Density-matrix bounds for InF as the orbital space grows

The bond length is set to 2.00 Å. H(M) is the Coulomb Hamiltonian of 8 electrons in the 4 highest filled orbitals of restricted Hartree–Fock/def2-SVP (core potential on In) and the first M − 4 of their MP2 natural virtual orbitals, with 11 inner orbitals (6 a₁, 1 a₂, 2 b₁, 2 b₂) kept full. This finite model is defined by its integrals in double precision, and its lower bounds say nothing about the continuum.

Orbitals (C2v labels; main atomic weights; outer means beyond the valence shells):
1 (a₁): σ; F 2p 82%, In 5s 14%
2 (b₁), 3 (b₂): F 2pπ
4 (a₁): σ on In; In 5s 77%, In 5p 12%
5 (a₁): partly outer F pσ
6 (b₁), 7 (b₂): partly outer π
8 (b₁), 9 (b₂): outer π
10 (a₁): partly outer σ

E(M) is its lowest singlet eigenvalue, in millihartree (mEh) from the Hartree–Fock determinant Φ, at −288.6195 hartree. How tight are the lower bounds at M = 5, 7, 9 and 10, and does a bound for one space hold in the next?

Energy bounds are rounded outwards (lower ones down, upper ones up), and the tabulated MP2, CCSD and CCSD(T) energies towards E. The gaps and percentages that follow come from the printed numbers, and are rounded up where marked ≤.

⟨H⟩ is linear in the one- and two-electron density matrices (the moments), so its minimum under conditions that every state obeys is a lower bound, here certified in interval arithmetic. The minimizing moments are called the optimum. With annihilators a, occupations n = a†a and their total N, ⟨B†B⟩ ≥ 0 for any linear combination B of monomials aa (D), a†a† (Q) or a†a (G). For aaa (T1) or a†aa (T2), the three-electron terms cancel in ⟨B†B + BB†⟩ ≥ 0. The moments are spin-invariant, and obey the sum rules ⟨X(N − 8)⟩ = ⟨XS_z⟩ = 0 for X = 1 or a†a.

The MP2 occupations of orbitals 5 to 10 are 0.023, 0.022, 0.022, 0.010, 0.010, 0.0046. Full CI gives the trial states Ψ, which are numerically exact.
M | determinants | totally symmetric singlet functions | distinct moments | E ≤
5 | C(5,4)² = 25 | 8 | 76 | −13.7001
7 | C(7,4)² = 1,225 | 142 | 209 | −76.6739
9 | C(9,4)² = 15,876 | 1,386 | 504 | −115.022
10 | C(10,4)² = 44,100 | 3,588 | 755 | −122.200

Lower bounds, each with its gap over the correlation energy −E(M) and its seconds:
M | DQ | DQG | DQG+T1 | DQG+T1+T2
5 | −13.7002 (≤ 0.00073%, 0.01) | −13.7002 (≤ 0.00073%, 0.02) | −13.7002 (≤ 0.00073%, 0.03) | −13.7002 (≤ 0.00073%, 0.07)
7 | −432 (463%, 0.03) | −79.33 (3.5%, 0.06) | −78.159 (1.9%, 0.1) | −76.8379 (0.21%, 0.6)
9 | −1016 (783%, 0.08) | −121.84 (5.9%, 0.2) | −117.87 (2.5%, 0.5) | −115.298 (0.24%, 3.5)
10 | −1308 (970%, 0.2) | −130.10 (6.5%, 0.3) | −126.37 (3.4%, 1.0) | −122.550 (0.29%, 8.7)
At M = 5 there are only two holes, for which Q is exact.

At M = 7 (moments are uncertified), the DQG optimum violates T1, for example on orbitals 1 [σ], 2 [F 2pπ], 4 [σ on In], 5 [partly outer F pσ] and 6 [partly outer π]. Take B₁ = a₄↑a₂↓a₁↑ and B₂ = a₆↓a₅↑a₄↑ (braces are anticommutators).
rounded mean of | Ψ | DQG
{B₁†, B₁} = n₁↑n₂↓n₄↑ + (1−n₁↑)(1−n₂↓)(1−n₄↑) = 1 − n₁↑ − n₂↓ − n₄↑ + n₁↑n₂↓ + n₁↑n₄↑ + n₂↓n₄↑ | 0.9804 | 0.9807
{B₂†, B₂} = n₄↑n₅↑n₆↓ + (1−n₄↑)(1−n₅↑)(1−n₆↓) | 0.0021 | 0.0012
{B₁†, B₂} = [n₄↑ + (1−n₄↑)]a†₁↑a†₂↓a₆↓a₅↑ = a†₁↑a†₂↓a₆↓a₅↑ | 0.0400 | 0.0425
In the last column the cross term's size exceeds the Cauchy–Schwarz limit √(0.9807×0.0012) = 0.0343. For B = B₁ − 17B₂, ⟨B†B + BB†⟩ = 0.9807 + 289×0.0012 − 34×0.0425 = −0.1175, against 0.2273 in Ψ. Alone, this 2×2 block gives E ≥ −79.31, closing 0.8% of the gap.

At M = 7, the DQG optimum violates T2, for example on orbitals 1 [σ], 2 [F 2pπ], 4 [σ on In], 5 [partly outer F pσ] and 6 [partly outer π]. Take B₁ = a†₆↓a₄↑a₁↑ and B₂ = a†₂↓a₅↑a₄↑.
rounded mean of | Ψ | DQG
{B₁†, B₁} = n₁↑n₄↑(1−n₆↓) + (1−n₁↑)(1−n₄↑)n₆↓ = n₆↓ + n₁↑n₄↑ − n₁↑n₆↓ − n₄↑n₆↓ | 0.9804 | 0.9808
{B₂†, B₂} = (1−n₂↓)n₄↑n₅↑ + n₂↓(1−n₄↑)(1−n₅↑) | 0.0024 | 0.0012
{B₁†, B₂} = [n₄↑ + (1−n₄↑)]a†₁↑a†₂↓a₆↓a₅↑ = a†₁↑a†₂↓a₆↓a₅↑ | 0.0400 | 0.0425
In the last column the cross term's size exceeds the Cauchy–Schwarz limit √(0.9808×0.0012) = 0.0343. For B = B₁ − 17B₂, ⟨B†B + BB†⟩ = 0.9808 + 289×0.0012 − 34×0.0425 = −0.1174, against 0.3140 in Ψ. Alone, this 2×2 block gives E ≥ −79.29, closing 1.5% of the gap.

At M = 9, the DQG optimum violates T1, for example on orbitals 1 [σ], 4 [σ on In] and 5 [partly outer F pσ]. For B = a₅↑a₄↑a₁↑, {B†, B} = n₁↑n₄↑n₅↑ + (1−n₁↑)(1−n₄↑)(1−n₅↑) = 1 − n₁↑ − n₄↑ − n₅↑ + n₁↑n₄↑ + n₁↑n₅↑ + n₄↑n₅↑ has the mean 0.0003 in Ψ, but −0.0017 in that optimum. Alone, this inequality gains next to nothing.

At M = 9, the DQG optimum violates T2, for example on orbitals 1 [σ], 4 [σ on In] and 5 [partly outer F pσ]. Take B₁ = a†₅↓a₅↑a₄↑ and B₂ = a†₅↓a₅↑a₁↑.
rounded mean of | Ψ | DQG
{B₁†, B₁} = n₄↑n₅↑(1−n₅↓) + (1−n₄↑)(1−n₅↑)n₅↓ = n₅↓ + n₄↑n₅↑ − n₄↑n₅↓ − n₅↑n₅↓ | 0.0053 | 0.0029
{B₂†, B₂} = n₁↑n₅↑(1−n₅↓) + (1−n₁↑)(1−n₅↑)n₅↓ | 0.0016 | 0.0006
{B₁†, B₂} = [n₅↑(1−n₅↓) − (1−n₅↑)n₅↓]a†₄↑a₁↑ = (n₅↑ − n₅↓)a†₄↑a₁↑ | 0.0024 | 0.0032
In the last column the cross term's size exceeds the Cauchy–Schwarz limit √(0.0029×0.0006) = 0.0013. For B = B₁ − B₂, ⟨B†B + BB†⟩ = 0.0029 + 0.0006 − 2×0.0032 = −0.0029, against 0.0021 in Ψ. Alone, this 2×2 block gives E ≥ −121.60, closing 3.5% of the gap.

The best bounds enclose the fall in E at each step. The last two columns name the first trial state that lies below the smaller space's lower bound.
step | at least | at most | undercuts DQG | undercuts DQ
5 → 7 | −13.7002 − (−76.6739) = 62.9737 | −13.7001 − (−76.8379) = 63.1378 | M = 7 | M = 7
7 → 9 | −76.8379 − (−115.022) = 38.1841 | −76.6739 − (−115.298) = 38.6241 | M = 9 | none here
9 → 10 | −115.298 − (−122.200) = 6.902 | −115.022 − (−122.550) = 7.528 | M = 10 | none here
So a bound does not carry over: the best one for M = 5, 7 or 9 is provably false in the next space.

Floating-point approximations, and the side of E(M) on which the bounds put them:
M | MP2 | CCSD | CCSD(T)
5 | −10.1 above | −13.7002 undecided | −13.7002 undecided
7 | −76.88 below | −74.6 above | −76.821 undecided
9 | −105.4 above | −113.69 above | −114.73 above
10 | −111.4 above | −120.65 above | −121.86 above
With all 25 virtual orbitals, MP2 gives −177.2.